XY ring of four spins with a mode that stretches two bonds

With Pauli matrices X, Y, Z, and no cut-off on the quanta, whose energy is the unit,
H = h + a†a + gV(a + a†), g = 0.2,
h = 0.5(X₁X₂ + Y₁Y₂ + X₁X₄ + Y₁Y₄ + X₂X₃ + Y₂Y₃ + X₃X₄ + Y₃Y₄),
V = X₁X₄ + Y₁Y₄ + X₂X₃ + Y₂Y₃.
Enclose the lowest energy E.

Bounds are rounded outwards (lower ones down, upper ones up). Gaps come from the printed numbers.

h has the lowest level −2.828. With |A|² = A†A, dropping |a + gV|² leaves h − 0.04V² ≥ −3.330, where
V² = 4 − 2(Z₁Z₄ + Z₂Z₃) + 2(X₁X₂X₃X₄ + X₁Y₂Y₃X₄ + Y₁X₂X₃Y₄ + Y₁Y₂Y₃Y₄).
The bound ignores the commutators
C = [h, V] = i(X₁Z₂Y₃ − Y₁Z₂X₃ + Z₁X₂Y₄ − Z₁Y₂X₄ − X₁Y₃Z₄ + Y₁X₃Z₄ − X₂Z₃Y₄ + Y₂Z₃X₄),
D = [V, C] = −4(X₁X₂ + Y₁Y₂ + X₃X₄ + Y₃Y₄) + 4(X₁X₂Z₃Z₄ + Y₁Y₂Z₃Z₄ + Z₁Z₂X₃X₄ + Z₁Z₂Y₃Y₄),
C†C = 8 − 8(Z₁Z₃ + Z₂Z₄) + 8(X₁X₂X₃X₄ + X₁Y₂X₃Y₄ + Y₁X₂Y₃X₄ + Y₁Y₂Y₃Y₄ + Z₁Z₂Z₃Z₄).

Eigenstates have ⟨[H, Va]⟩ = ⟨(C − V)a − gV²⟩ = 0. Adding cg times this and its adjoint turns the square into |a + g(1 − c)V − gcC|², and leaves h − g²[(1 + c²)V² − c(1 − c)D + c²C†C]. Its lowest level, a lower bound on E for any c, is at least −3.296 at c = 0.05, −3.276 at 0.1, −3.270 at 0.15, −3.276 at 0.2 and −3.297 at 0.25 (near the best of eleven values tried, 6 ms in all). For c = 0.15 the operator is
h − 0.0409V² + 0.0051D − 0.0009C†C = −0.1708 + 0.4796(X₁X₂ + Y₁Y₂ + X₃X₄ + Y₃Y₄) + 0.0072(Z₁Z₃ + Z₂Z₄) + 0.5(X₁X₄ + Y₁Y₄ + X₂X₃ + Y₂Y₃) + 0.0818(Z₁Z₄ + Z₂Z₃) − 0.089(X₁X₂X₃X₄ + Y₁Y₂Y₃Y₄) + 0.0204(X₁X₂Z₃Z₄ + Y₁Y₂Z₃Z₄ + Z₁Z₂X₃X₄ + Z₁Z₂Y₃Y₄) − 0.0072(X₁Y₂X₃Y₄ + Y₁X₂Y₃X₄ + Z₁Z₂Z₃Z₄) − 0.0818(X₁Y₂Y₃X₄ + Y₁X₂X₃Y₄).

The adiabatic bound works with the coordinate q = (a + a†)/2 instead. The zero-point energy of an oscillator of frequency κ gives a†a ≥ (1 − κ²)q² − (1 − κ)/2, and what is left can be minimized at each q. The lowest level of h + 0.4qV is concave in q, so it lies above its chords, and its slope is at most 1.6 in size. At q = −1, −0.8, …, 1 it is at least −2.04, −2.126, −2.255, −2.419, −2.612, −2.829, −3.064, −3.313, −3.573, −3.842, −4.119. With κ = 0.4 the worst piece is −2.734 − 1.385q + 0.84q² − 0.3, at q ≈ 0.824, so E ≥ −3.605. A finer and wider grid gives −3.605 at κ = 0.4, and a coherent state at q = 0.65 gives E ≤ −3.216.

Ritz gives −3.124 with 1 quantum, −3.212 with 2 and −3.23862 with 4. From below, E ≥ x if every 16×16 pivot Fₙ = h + n − x − (n + 1)g²VFₙ₊₁⁻¹V is positive, where a completed square shows Fₙ ≥ n/2 for large n. With that and Ritz at 16 quanta, E is in [−3.2393369, −3.2393368] (30 ms). Relative to the shift from h's level (≈ 0.411) the gaps are 22% (square), 7.5% (commutator) and 89% (adiabatic).

uncertified means | h | V² | D | C†C
lowest level at c = 0 | −2.81 | 12.98 | 20.09 | 30.56
at c = 0.15 | −2.79 | 13.30 | 18.88 | 30.99
Ritz state, with ⟨a†a⟩ ≈ 0.44 | −2.76 | 13.43 | 17.95 | 31.95

As g varies, with the lower bounds on the left:
g | square | commutator (c) | adiabatic (κ) | E | coherent state
0.05 | −2.859 | −2.854 (0.15) | −2.980 (0.85) | [−2.852, −2.851] | −2.848
0.1 | −2.950 | −2.932 (0.15) | −3.153 (0.7) | [−2.923, −2.922] | −2.912
0.15 | −3.106 | −3.068 (0.15) | −3.357 (0.55) | [−3.048, −3.047] | −3.030
0.2 | −3.330 | −3.270 (0.15) | −3.605 (0.4) | [−3.240, −3.239] | −3.216
0.3 | −4.002 | −3.910 (0.1) | −4.294 (0.2) | [−3.865, −3.864] | −3.842
0.4 | −5.000 | −4.894 (0.1) | −5.314 (0.1) | [−4.854, −4.853] | −4.838